Frustrating spins 2 and 5/2 on a ring of 5 with one edge capped

Sites 1, 2, 4 have spin s = 5/2; sites 3, 5, 6 have spin s = 2. H = Σ J Sᵢ·Sⱼ over 7 bonds:
J = 2 on 1–5, 2–3, 3–4, 4–5
J = 1 on 1–6, 2–6
J = x on 1–2
As x rises from 0, bound the first point x* at which the ground state's total spin changes.

Bounds are rounded outwards (lower ones down, upper ones up), and the intercepts and slopes of the states' lines are rounded up. Percentages come from the printed bounds.

Write H = A + xB. For x ≤ 0, Lieb–Mattis applies to the sublattices {1,2,4} and {3,5,6}, of spins 3×5/2 = 15/2 and 3×2 = 6, so S = 3/2. Let E be the lowest energy with S = 3/2, and F that of the other 13 sectors. Certified diagonalization (0.2 s) gives, at x = 0:
S | multiplets | energy ≥ | slope ⟨B⟩ ≤
1/2 | 160 | −54.189 | 0.528
3/2 | 293 | −58.831 | 5.768
5/2 | 381 | −56.394 | 5.754
7/2 | 416 | −52.932 | 5.739
9/2 | 400 | −48.391 | 5.732
The 9 sectors left out have energy ≥ −42.701.

Split B into solvable pieces:
  S₁·S₂ ≥ −(5/2)×(5/2 + 1) = −8.75
So B ≥ −8.75. By Weyl, F ≥ −56.394 − 8.75x while E's state at x = 0 gives E ≤ −58.83 + 5.768x, so x* ≥ 2.436/14.518 ≥ 0.167.

E and F are concave, so they lie above their chords and below their states' lines ⟨A⟩ + x⟨B⟩. The spin holds while one of E's lines is under F's chords, and has changed once one of F's lines is under E's chords. A coarse scan first finds the spin changed at x = 1, so start there.
x = 1: E ≥ −53.332 with line −58.407 + 5.076x, and F ≥ −53.929 (S = 1/2) with line −53.83 − 0.098x.
  −58.407 + 5.076x minus F's chord is −2.013 at 0 and 0.598 at 1, so x* ≥ 1×2.013/2.611 ≥ 0.77.
  −53.83 − 0.098x minus E's chord is 5.001 at 0 and −0.596 at 1, so x* ≤ 1×5.001/5.597 ≤ 0.90.
x = 0.8: E ≥ −54.371 with line −58.612 + 5.303x, and F ≥ −53.927 (S = 1/2) with line −53.986 + 0.075x.
  [0, 0.8] is safe: at worst, at 0.8, −54.369 < −53.927.
  −58.612 + 5.303x minus F's chord is −0.4426 at 0.8 and 0.62 at 1, so x* ≥ 0.8 + 0.2×0.4426/1.0626 ≥ 0.8833.
  −53.986 + 0.075x minus E's chord is 0.445 at 0.8 and −0.579 at 1, so x* ≤ 0.8 + 0.2×0.445/1.024 ≤ 0.8870.
x = 0.889: E ≥ −53.9025 with line −58.5345 + 5.2105x, and F ≥ −53.9233 (S = 1/2) with line −53.9246 + 0.0017x.
  −58.5345 + 5.2105x minus F's chord is −0.4391 at 0.8 and 0.0209345 at 0.889, so x* ≥ 0.8 + 0.089×0.4391/0.4600345 ≥ 0.8849.
  −53.9246 + 0.0017x minus E's chord is 0.44776 at 0.8 and −0.0205887 at 0.889, so x* ≤ 0.8 + 0.089×0.44776/0.4683487 ≤ 0.8851.

So 0.8849 ≤ x* ≤ 0.8851. The width is 0.023% of the lower end, and Weyl's bound reached 19% of that end. To first order in x, S = 1/2 would cross at (−54.189 + 58.831)/(5.768 − 0.528) ≈ 0.886. Classical spins start to cant near 0.800. Further diagonalization finds a ground state with S = 1/2 at x = 0.887, 1, 1.5 and 2; S = 3/2 at x = 3 and 5; S = 5/2 at x = 10.